Two strictly correlated electrons in a dot of 14 squares

In the continuous plane, the density ρ is constant on unit squares, listed with their lowest corners: A (3,0) 0.1, B (0,1) 0.2, C (3,1) 0.1, D (4,1) 0.2, E (0,2) 0.1, F (1,2) 0.1, G (2,2) 0.1, H (3,2) 0.2, J (0,3) 0.1, K (1,3) 0.1, L (2,3) 0.2, M (3,3) 0.2, P (2,4) 0.2, Q (3,4) 0.1. Pairs at distance d repel with w = 1/d. V is the least mean repulsion of any plan, a joint distribution of the 2 positions with density ρ.

Bounds on V are rounded outwards (lower ones down, upper ones up). Gaps come from the printed numbers.

With ∫rρ = (5.1, 5.5) and ∫r²ρ ≈ 34.33, the mean d² of a pair is at most about 2(34.33 − 56.26/2) = 12.4, which would need a fixed centre of mass. As w is falling and convex in d², V ≥ 0.283.

A plan on cell centres becomes a continuous one, with the same distances, when all particles slide together across their cells. This one gives V ≤ 0.333:
probability | cells | d² | repulsion, rounded
0.1 | AL | 10 | 0.3162
0.2 | BM | 13 | 0.2774
0.1 | CP | 10 | 0.3162
0.1 | DK | 13 | 0.2774
0.1 | DL | 8 | 0.3536
0.1 | EH | 9 | 0.3333
0.1 | FQ | 8 | 0.3536
0.1 | GP | 4 | 0.5000
0.1 | HJ | 10 | 0.3162

For a lower bound, take any plan and round each coordinate up or down at random, independently and without bias, to a mesh of spacing h. That adds a variance of h²/6 on average, so if w″ ≤ κ the repulsion rises by at most κh²/6 for each pair and axis, or κh²/3 in all. Lowering 1/d to (3c² − d²)/(2c³) for d < c makes κ = 2/c³. Whatever the plan, each cell's weight goes equally to its corners, giving node occupations m. So for any potential u on the nodes, the rounded plan costs at least the mesh bound, Σmu + min(repulsion − Σu), minimized over all their configurations. For h = 1 and c = 3.2, with an optimal u rounded:
y = 0, x = 3, 4: m = 0.025, 0.025; u = 0.014, 0.007
y = 1, x = 0, 1, 3, 4, 5: m = 0.05, 0.05, 0.05, 0.1, 0.05; u = 0, 0.042, 0.091, 0.061, 0.019
y = 2, x = 0, 1, 2, 3, 4, 5: m = 0.075, 0.1, 0.05, 0.1, 0.125, 0.05; u = 0.037, 0.111, 0.157, 0.172, 0.118, 0.045
y = 3, x = 0, 1, 2, 3, 4: m = 0.05, 0.1, 0.125, 0.175, 0.1; u = 0.045, 0.118, 0.179, 0.195, 0.126
y = 4, x = 0, 1, 2, 3, 4: m = 0.025, 0.05, 0.125, 0.175, 0.075; u = 0.026, 0.08, 0.137, 0.156, 0.087
y = 5, x = 2, 3, 4: m = 0.05, 0.075, 0.025; u = 0.065, 0.08, 0.041
Rounded down, Σmu is 0.2191 and the minimum is 0.0787, with particles at (3, 3) and (3, 3).

Finer meshes, with upper bounds from sliding plans across cells of side h (the best of which stands for V in gap/V), give
h | nodes | c | mesh bound | κh²/3, rounded up | V ≥ | V ≤ | gap/V | time
1 | 26 | 3.2 | 0.297 | 0.021 | 0.276 | 0.333 | 18% | 0.01 s
1/2 | 79 | 3 | 0.3081 | 0.0062 | 0.3019 | 0.3193 | 5.5% | 0.02 s
1/3 | 160 | 2.9 | 0.3108 | 0.0031 | 0.3077 | 0.3166 | 2.8% | 0.04 s
1/4 | 269 | 2.8 | 0.3125 | 0.0019 | 0.3106 | 0.3159 | 1.7% | 0.1 s
1/6 | 571 | 2.8 | 0.3129 | 0.0009 | 0.3120 | 0.3154 | 1.1% | 0.3 s
1/8 | 985 | 2.7 | 0.31387 | 0.00053 | 0.31334 | 0.31512 | 0.56% | 1 s

Averages over the finest plan (uncertified):
one electron in | its partner's position | distance
A, around (3.5, 0.5) | (2.6, 3.8) | 3.4
B, around (0.5, 1.5) | (3.2, 3.5) | 3.4
C, around (3.5, 1.5) | (2.4, 4.4) | 3.2
D, around (4.5, 1.5) | (2.0, 3.4) | 3.2
E, around (0.5, 2.5) | (3.6, 3.1) | 3.2
F, around (1.5, 2.5) | (4.0, 3.5) | 3.0
G, around (2.5, 2.5) | (2.9, 3.9) | 2.8
H, around (3.5, 2.5) | (0.8, 3.5) | 3.1
J, around (0.5, 3.5) | (3.4, 2.5) | 3.1
K, around (1.5, 3.5) | (4.2, 1.9) | 3.2
L, around (2.5, 3.5) | (3.2, 0.9) | 3.3
M, around (3.5, 3.5) | (0.6, 2.0) | 3.3
P, around (2.5, 4.5) | (3.3, 1.6) | 3.1
Q, around (3.5, 4.5) | (1.7, 2.2) | 2.9